Critical couplings of the finite-range well (1 − r²)²/r, from Birman–Schwinger traces

In the continuum in three dimensions, H = −∇² − g v(r) (ħ = 1, mass ½), with v(r) = (1 − r²)²/r for r < 1 and v = 0 beyond. Bound states with ℓ = 0 appear at couplings g₁ < g₂ < …. Bound the first two from the sums Tₙ = Σⱼ gⱼ⁻ⁿ, then repeat for ℓ = 1 and for ℓ = 2.

Bounds are rounded outwards (lower ones down, upper ones up). Percentages come from the printed numbers.

At zero energy the radial function is f, with f″ + 2f′/r = −g v f and f(0) = 1. It joins 1/r at r = 1 when the Jost function D(g) = f(1) + f′(1) vanishes. In f = Σ(−g)ⁿfₙ, with f₀ = 1, the step from v fₙ to fₙ₊₁ turns r^p into r^(p+2)/((p + 2)(p + 3)). With D = Σ(−g)ⁿdₙ, so that dₙ₊₁ = ∫₀¹ r v fₙ dr:

v f₀ = 1/r − 2r + r³
f₁ = r/2 − r³/6 + r⁵/30
d₁ = 1 − 2/3 + 1/5 = 8/15 ≈ 0.5333333
v f₁ = 1/2 − 7r²/6 + 13r⁴/15 − 7r⁶/30 + r⁸/30
f₂ = r²/12 − 7r⁴/120 + 13r⁶/630 − 7r⁸/2160 + r¹⁰/3300
d₂ = 1/4 − 7/24 + 13/90 − 7/240 + 1/300 = 277/3600 ≈ 0.07694444
v f₂ = r/12 − 9r³/40 + 139r⁵/630 − 311r⁷/3024 + 11401r⁹/415800 − 457r¹¹/118800 + r¹³/3300
f₃ = r³/144 − 3r⁵/400 + 139r⁷/35280 − 311r⁹/272160 + 11401r¹¹/54885600 − 457r¹³/21621600 + r¹⁵/792000
d₃ ≈ 0.005086920
d₄ ≈ 0.0001923210, d₅ ≈ 4.702059×10⁻⁶, d₆ ≈ 8.040625×10⁻⁸

Decimals are shown rounded, and later steps use unrounded values. D is the determinant Π(1 − g/gⱼ) of a positive kernel, so T₁ = d₁, T₂ = d₁T₁ − 2d₂, and so on by Newton's identities:

T₂ = 64/225 − 277/1800 = 47/360 ≈ 0.1305556
T₃ = 47/675 − 277/6750 + 23819137/1560809250 = 6844672/156080925 ≈ 0.04385335
T₄ ≈ 0.023388455 − 0.010045525 + 0.002713024 − 0.000769284 ≈ 0.01528667
T₅ ≈ 0.005363684, T₆ ≈ 0.001884402

Positivity means Tₙ^(−1/n) < g₁ < Tₙ₋₁/Tₙ. By Bonferroni's inequalities, the first zero of D cut off at order n is a lower bound for odd n and an upper one for even n. A validated node count gives 2.84540531 < g₁ < 2.84540532, and brackets give each printed bound's relative error, from the middle of that interval.

n | Tₙ^(−1/n) | Tₙ₋₁/Tₙ | zero at order n
1 | 1.87 (34%) | none | 1.87 (34%)
2 | 2.767 (2.8%) | 4.09 (44%) | none
3 | 2.8357 (0.34%) | 2.98 (4.7%) | 2.792 (1.9%)
4 | 2.8439 (0.053%) | 2.869 (0.83%) | 2.8496 (0.15%)
5 | 2.84516 (0.0086%) | 2.8501 (0.16%) | 2.84520 (0.0072%)
6 | 2.845363 (0.0015%) | 2.84636 (0.034%) | 2.8454127 (0.00026%)

Four traces also define a 2×2 Ritz problem, (T₁ − gT₂)(T₃ − gT₄) = (T₂ − gT₃)², or g² − 33.41804g + 87.32689 = 0. Its roots G₁ ≈ 2.8575 and G₂ ≈ 30.561 give g₁ ≤ 2.858, 1.9 times closer than T₃/T₄, and g₂ ≤ 30.6. Taking G₂⁻⁴ ≈ 1.15×10⁻⁶ out of T₄ raises that trace's bound from 2.843948 to g₁ ≥ 2.844002, which removes 3.7% of its error. Taking G₁⁻² ≈ 0.12247 out of T₂ gives g₂ ≥ 11.1, which is 18% below the node count's g₂ ≈ 13.490.

For ℓ = 1, the divisor is (p + 2)(p + 5) and D = f(1) + f′(1)/3:
v f₀ = 1/r − 2r + r³
f₁ = r/4 − r³/9 + r⁵/40
d₁ = 1/3 − 2/9 + 1/15 = 8/45 ≈ 0.1777778
v f₁ = 1/4 − 11r²/18 + 179r⁴/360 − 29r⁶/180 + r⁸/40
f₂ = r²/40 − 11r⁴/504 + 179r⁶/19440 − 29r⁸/15840 + r¹⁰/5200
d₂ = 1/24 − 11/216 + 179/6480 − 29/4320 + 1/1200 = 809/64800 ≈ 0.01248457
d₃ ≈ 0.0004820327, d₄ ≈ 0.00001186309
T₂ = 64/2025 − 809/32400 = 43/6480 ≈ 0.006635802
T₃ = 43/36450 − 809/364500 + 1584472577/1095688093500 ≈ 0.0004063177
T₄ ≈ 0.00007223425 − 0.00008284513 + 0.00008569471 − 0.00004745236 ≈ 0.00002763147
Then g² − 121.3396g + 1544.131 = 0, so 13.79 ≤ g₁ ≤ 14.45 and, from T₃, 23.7 ≤ g₂ ≤ 106.9.

For ℓ = 2, the divisor is (p + 2)(p + 7) and D = f(1) + f′(1)/5:
v f₀ = 1/r − 2r + r³
f₁ = r/6 − r³/12 + r⁵/50
d₁ = 1/5 − 2/15 + 1/25 = 8/75 ≈ 0.1066667
v f₁ = 1/6 − 5r²/12 + 53r⁴/150 − 37r⁶/300 + r⁸/50
f₂ = r²/84 − 5r⁴/432 + 53r⁶/9900 − 37r⁸/31200 + r¹⁰/7500
d₂ = 1/60 − 1/48 + 53/4500 − 37/12000 + 1/2500 = 887/180000 ≈ 0.004927778
d₃ ≈ 0.0001336023, d₄ ≈ 2.423267×10⁻⁶
T₂ = 64/5625 − 887/90000 = 137/90000 ≈ 0.001522222
T₃ = 137/843750 − 887/1687500 + 2033145887/5072630062500 ≈ 0.00003754779
T₄ ≈ 4.005098×10⁻⁶ − 7.501173×10⁻⁶ + 0.000014250917 − 9.693070×10⁻⁶ ≈ 1.061772×10⁻⁶
Then g² − 271.7785g + 8177.330 = 0, so 31.15 ≤ g₁ ≤ 34.5 and, from T₃, 42.4 ≤ g₂ ≤ 238.

In these two cases node counts give g₁ ≈ 13.916 and 31.943, and g₂ ≈ 32.732 and 58.778, so g₂/g₁ goes from 4.74 to 2.35 and 1.84. Bargmann's 1/T₁ now falls short of g₁ by 60% and 71%, and T₂^(−1/2) by 12% and 20%. Since 30.6 < 31.15, the second ℓ = 0 level binds before the first ℓ = 2 level.